Ranking nine arrangements of He₂H³⁺ at R = 1.25 bohr

Two electrons move in the continuum around fixed charges Z = 2, 2 and 1. In atomic units Ĥ is the sum of h = −∇²/2 − ΣZ/r for each electron and the Coulomb energies among the electrons and among the centres. With R = 1.25, the shapes are:
(a) He(1) is a distance R from H and He(2) is 3R/2 from it, at an angle of 60° (Cs)
(b) He(1) is a distance R from He(2) and H is 3R/2 from it, at an angle of 60° (Cs)
(c) H is a distance R from He(1) and He(2) is 3R/2 from it, at an angle of 90° (Cs)
(d) He(1) is a distance R from H and He(2) is 3R/2 from it, at an angle of 90° (Cs)
(e) He(1) is a distance R from He(2) and H is 3R/2 from it, at an angle of 90° (Cs)
(f) H is a distance R from He(1) and He(2) is 3R/2 from it, at an angle of 120° (Cs)
(g) He(1) is a distance R from H and He(2) is 3R/2 from it, at an angle of 120° (Cs)
(h) He(1) is a distance R from He(2) and H is 3R/2 from it, at an angle of 120° (Cs)
(i) He(1), He(2) and H form an equilateral triangle of side R (C2v, in the yz plane)
How are their lowest singlets and triplets ordered?

Bounds are rounded outwards (lower ones down, upper ones up). Widths come from the printed bounds.

Each shape's own Coulomb energy, and certified bounds on its lowest one-electron levels, are:

shape | centres' energy | lower bounds on the levels of h
(a) | 2/1.25 + 4/1.6536 + 2/1.875 ≈ 5.086 | 1a′ −4.226, 2a′ −3.451, 3a′ −2.440
(b) | 4/1.25 + 2/1.654 + 2/1.875 ≈ 5.476 | 1a′ −4.575, 2a′ −3.323, 3a′ −2.540
(c) | 2/1.25 + 4/1.875 + 2/2.253 ≈ 4.621 | 1a′ −3.996, 2a′ −3.377, 3a′ −2.306
(d) | 2/1.25 + 2/1.875 + 4/2.253 ≈ 4.442 | 1a′ −3.833, 2a′ −3.367, 3a′ −2.297
(e) | 4/1.25 + 2/1.875 + 2/2.253 ≈ 5.154 | 1a′ −4.482, 2a′ −3.254, 3a′ −2.410
(f) | 2/1.25 + 4/1.875 + 2/2.7243 ≈ 4.467 | 1a′ −3.949, 2a′ −3.335, 3a′ −2.191
(g) | 2/1.25 + 2/1.875 + 4/2.724 ≈ 4.135 | 1a′ −3.653, 2a′ −3.274, 3a′ −2.235
(h) | 4/1.25 + 2/1.875 + 2/2.724 ≈ 5.001 | 1a′ −4.435, 2a′ −3.234, 3a′ −2.264
(i) | 2·2/1.25 + 4/1.25 = 6.4 | 1a₁ −4.866, 1b₂ −3.512, 2a₁ −2.697

The electrons' repulsion is positive, so filling those levels gives a lower bound, called bare. Bazley's bound restores part of the repulsion, by the Cauchy–Schwarz inequality 1/r₁₂ ≥ (Q r₁₂ Q)⁻¹ on a set Q of orbital pairs. Correlated Gaussians give the upper bound. If that lies below Bazley's bound ρ on the next level of the same symmetry (or a later one, if several are treated together), their residual, weighted by the inverse kinetic energy, gives a third lower bound (Temple and Lehmann). The lowest singlet has no node and so is totally symmetric, while for other spins the lower bounds are taken over every symmetry and Gaussians are tried in the likeliest. The leading configurations' weights are uncertified. Energies below include the centres' own, unrounded. Each enclosure's width is divided by the difference between the table's highest and lowest upper bounds, and braces group overlapping enclosures.

singlet | lowest found | bare | Bazley | best enclosure | width
(a) | ¹A′ (1a′)² 93% | −3.367 | −2.476 | [−2.442555, −2.442433] | 0.022%
(b) | ¹A′ (1a′)² 97% | −3.674 | −2.655 | [−2.6003056, −2.6002482] | 0.010%
(c) | ¹A′ (1a′)² 83% | −3.372 | −2.520 | [−2.488300, −2.488142] | 0.029%
(d) | ¹A′ (1a′)² 73% | −3.225 | −2.457 | [−2.433003, −2.432806] | 0.036%
(e) | ¹A′ (1a′)² 96% | −3.810 | −2.790 | [−2.7339281, −2.7338789] | 0.0089%
(f) | ¹A′ (1a′)² 79% | −3.431 | −2.563 | [−2.529110, −2.528967] | 0.026%
(g) | ¹A′ (1a′)² 48% | −3.172 | −2.460 | [−2.445579, −2.445364] | 0.039%
(h) | ¹A′ (1a′)² 96% | −3.870 | −2.847 | [−2.7901779, −2.7901369] | 0.0074%
(i) | ¹A₁ (1a₁)² 97% | −3.332 | −2.291 | [−2.23789982, −2.23789256] | 0.0013%

So (h) < (e) < (b) < (f) < (c) < (g) < (a) < (d) < (i), with (h) the lowest of these by at least 0.0562088. Of 36 comparisons with the upper bounds, the bare bounds settle 0, Bazley's 33 and the best 36. Without the centres' energy the order is (i) < (b) < (e) < (h) < (a) < (c) < (f) < (d) < (g).

triplet | lowest found | bare | Bazley | best enclosure | width
(a) | ³A′ 1a′ 2a′ over 99% | −2.592 | −1.997 | [−1.9867146, −1.9866482] | 0.0059%
(b) | ³A′ 1a′ 2a′ 99% | −2.422 | −1.726 | [−1.710510, −1.710375] | 0.012%
(c) | ³A′ 1a′ 2a′ over 99% | −2.753 | −2.218 | [−2.2067739, −2.2067265] | 0.0042%
(d) | ³A′ 1a′ 2a′ over 99% | −2.759 | −2.280 | [−2.2687714, −2.2687304] | 0.0036%
(e) | ³A′ 1a′ 2a′ 99% | −2.582 | −1.889 | [−1.872493, −1.872387] | 0.0094%
(f) | ³A′ 1a′ 2a′ over 99% | −2.817 | −2.294 | [−2.2789735, −2.2789372] | 0.0032%
(g) | ³A′ 1a′ 2a′ 99% | −2.793 | −2.380 | [−2.3727679, −2.3727355] | 0.0029%
(h) | ³A′ 1a′ 2a′ 99% | −2.669 | −1.984 | [−1.9642855, −1.9641891] | 0.0086%
(i) | ³B₂ 1a₁ 1b₂ 99% | −1.978 | −1.262 | [−1.24719793, −1.24718833] | 0.00085%

So (g) < (f) < (d) < (c) < (a) < (h) < (e) < (b) < (i), with (g) the lowest of these by at least 0.0937620. Of 36 comparisons with the upper bounds, the bare bounds settle 5, Bazley's 35 and the best 36. Without the centres' energy the order is (i) < (b) < (a) < (e) < (h) < (c) < (f) < (d) < (g).